Ground-state phase diagram of the Ising model on the Shastry–Sutherland lattice

The infinite Shastry–Sutherland lattice has sites (1,−2), (−2,−1), (2,1), (−1,2), repeated with periods (6,0) and (0,6), with metric R² = x² + y². Each site has a spin σ = ±1, and H = Σ J σᵢσⱼ − Σ h σᵢ, counting each pair once, with couplings labelled by symmetry class.

class | R² | example | pairs per site
1 | 8 | (4,−1) to (2,1) | 1/2
2 | 10 | (2,1) to (−1,2) | 2
5 | 34 | (1,−2) to (−4,1) | 2

Bound the ground-state energy per site, E₀, for all real J₁, J₂, J₅ and h.

With spatial averages M = ⟨σ⟩ and C = ⟨σᵢσⱼ⟩, the energy per site is E = −hM + (1/2)J₁C₁ + 2J₂C₂ + 2J₅C₅. An inequality that holds in every state of a small cluster can be averaged over all the cluster's symmetry images. That makes it a linear constraint on these moments in any configuration, periodic or not. Below, a, b, c, … are the values on a cluster's sites, in order, and brackets give the classes of their pairs. A star marks the image under reversal of all spins.

On the pair a (1,−2), b (−4,1) [in class 5], L₁ = ⟨(1−a)(1−b)⟩ = 1 − 2M + C₅ ≥ 0.
On (2,1), (−1,2) [in class 2], L₂ = ⟨(1−a)(1−b)⟩ = 1 − 2M + C₂ ≥ 0.
On (4,−1), (2,1) [in class 1], L₃ = ⟨(1−a)(1−b)⟩ = 1 − 2M + C₁ ≥ 0.
On the triangle a (4,−1), b (2,1), c (−1,2) [ab in class 1; bc in 2; ac in 5], ⟨(a−b+c)²⟩ = 3 − 2C₁ − 2C₂ + 2C₅ ≥ 1, as the sum is odd, so L₄ = 1 − C₁ − C₂ + C₅ ≥ 0.
On the sites of L₄, (b+c−a)² ≥ 1 gives L₅ = 1 − C₁ + C₂ − C₅ ≥ 0.
On (2,1), (−1,2), (1,4) [bc in 1; ab, ac in 2], (b+c−a)² ≥ 1 gives L₆ = 1 + C₁ − 2C₂ ≥ 0.
On (4,−1), (−1,2), (1,4) [bc in 1; ab, ac in 5], (b+c−a)² ≥ 1 gives L₇ = 1 + C₁ − 2C₅ ≥ 0.
On the sites of L₇, (a+b+c)² ≥ 1 gives L₈ = 1 + C₁ + 2C₅ ≥ 0.
On the sites of L₆, (a+b+c)² ≥ 1 gives L₉ = 1 + C₁ + 2C₂ ≥ 0.
On a (4,−1), b (2,1), c (−1,2), d (1,4) [ab, cd in 1; bc, bd in 2; ac, ad in 5], ⟨(a−b+c+d−1)²⟩ = 5 − 4M − 4C₂ + 4C₅ ≥ 1, so L₁₀ = 1 − M − C₂ + C₅ ≥ 0.
On the sites of L₁₀, ⟨(b+c+d−a−1)²⟩ = 5 − 4M + 4C₂ − 4C₅ ≥ 1, so L₁₁ = 1 − M + C₂ − C₅ ≥ 0.
On the sites of L₁₀, ⟨(a+b+c+d−1)²⟩ = 5 − 8M + 4C₁ + 4C₂ + 4C₅ ≥ 1, so L₁₂ = 1 − 2M + C₁ + C₂ + C₅ ≥ 0.
On (−1,−4), (2,1), (1,4) [bc in 2; ab in 5; ac in a further class 8, with R² = 68], (a+b−c)² ≥ 1 gives 1 − C₂ + C₅ − C₈ ≥ 0. On the square a (−1,−4), b (4,−1), c (−4,1), d (1,4) [ab, ac, bd, cd in 5; ad, bc in 8], ⟨(a+b+c+d−1)²⟩ = 5 − 8M + 8C₅ + 4C₈ ≥ 1, so 1 − 2M + 2C₅ + C₈ ≥ 0. Adding these two cancels C₈ and leaves L₁₃ = 2 − 2M − C₂ + 3C₅ ≥ 0.
On a (1,−2), b (−2,−1), c (2,1), d (−1,2), e (1,4), add these lines, whose means follow the arrows:
  −(a + b + c + d) → −4M
  2ce + ab + ac + bd + cd → 6C₂
  −2be → −2C₅
  ad − bc → 0, in a further class 3, with R² = 20
Over 2⁵ states the least sum is −4, so L₁₄ = 2 − 2M + 3C₂ − C₅ ≥ 0.

These and their starred images enclose a polytope with 16 vertices, listed here up to reversal. As E is linear, its least value at a vertex bounds E₀ from below.

vertex | k with Lₖ = 0 | M | C₁ | C₂ | C₅ | E
I | 1, 2, 3, 4, 5, 6, 7, 10, 11 | 1 | 1 | 1 | 1 | (J₁ + 4J₂ + 4J₅ − 2h)/2
II | 1, 2, 3, 12 | 1/2 | 0 | 0 | 0 | −h/2
III | 1, 1*, 2, 2*, 4, 5, 8, 9, 12, 12*, 13, 13*, 14, 14* | 0 | 1 | −1 | −1 | (J₁ − 4J₂ − 4J₅)/2
IV | 3, 3*, 6, 7, 8, 9, 12, 12* | 0 | −1 | 0 | 0 | −J₁/2
V | 4, 6, 8, 10, 10*, 13, 13* | 0 | 0 | 1/2 | −1/2 | J₂ − J₅
VI | 5, 7, 9, 11, 11*, 14, 14* | 0 | 0 | −1/2 | 1/2 | J₅ − J₂
VII | 1, 4, 10, 13 | 1/3 | 1/3 | 1/3 | −1/3 | (J₁ + 4J₂ − 4J₅ − 2h)/6
VIII | 2, 5, 11, 14 | 1/3 | 1/3 | −1/3 | 1/3 | (J₁ − 4J₂ + 4J₅ − 2h)/6
IX | 1, 3, 6, 8, 10, 12, 13 | 1/3 | −1/3 | 1/3 | −1/3 | (4J₂ − J₁ − 4J₅ − 2h)/6
X | 2, 3, 7, 9, 11, 12, 14 | 1/3 | −1/3 | −1/3 | 1/3 | (4J₅ − J₁ − 4J₂ − 2h)/6

Periodic structures realize these:
I: σ = +1 everywhere.
II: σ = −1 only where x − y ≡ 2 mod 3 (4-site cell).
III: σ = −1 only where x ≡ 0 mod 2 (4-site cell).
IV: σ = −1 only where x ≡ 1 mod 3 (4-site cell).
V: σ = −1 only where y ≡ 1, 2, 10, 11 mod 12 (8-site cell).
VI: σ = −1 only where y ≡ 1, 5, 8, 10 mod 12 (8-site cell).
VII: σ = −1 only where x − y ≡ 0, 4, 5 mod 9 (12-site cell).
VIII: σ = −1 only where x − y ≡ 0, 1, 8 mod 9 (12-site cell).
IX: σ = −1 only where y ≡ 1, 2 mod 9 (12-site cell).
X: σ = −1 only where y ≡ 1, 5 mod 9 (12-site cell).

As all 16 are realized, the bound is always exact. A realized vertex is a ground state wherever no adjacent vertex (in brackets) is lower, for example:
VIII: J₁ + 8J₂ + 4J₅ ≥ 2h (I), J₁ + h ≥ 4J₂ + 8J₅ (III), 2J₅ + 2h ≥ J₁ + 2J₂ (VI), J₁ ≤ 0 (X).
IX: J₁ + 2J₂ + 4J₅ ≥ h (I), J₁ + 4J₅ ≥ 4J₂ + h (II), 2J₁ + h ≥ 8J₂ + 4J₅ (III), 2J₅ + h ≥ J₁ + 2J₂ (IV), J₁ + 2J₂ + 2h ≥ 2J₅ (V), J₁ ≥ 0 (VII).
X: J₁ + 4J₂ + 2J₅ ≥ h (I), J₁ + 4J₂ ≥ 4J₅ + h (II), 2J₁ + h ≥ 4J₂ + 8J₅ (III), 2J₂ + h ≥ J₁ + 2J₅ (IV), J₁ + 2J₅ + 2h ≥ 2J₂ (VI), J₁ ≥ 0 (VIII).

The last table starts from the box in which each moment has its own range, and admits the Lₖ by cluster size. It counts the region's vertices and those that a structure realizes. The searches whose results were kept took 0.08 s, with candidate clusters and inequalities already listed.

inequalities | vertices | realized | relative volume
none | 16 | 2 | 15.4
up to 2 sites | 9 | 3 | 3.86
up to 3 sites | 14 | 8 | 1.05
up to 4 sites | 16 | 14 | 1.004
up to 5 sites | 16 | 16 | 1.000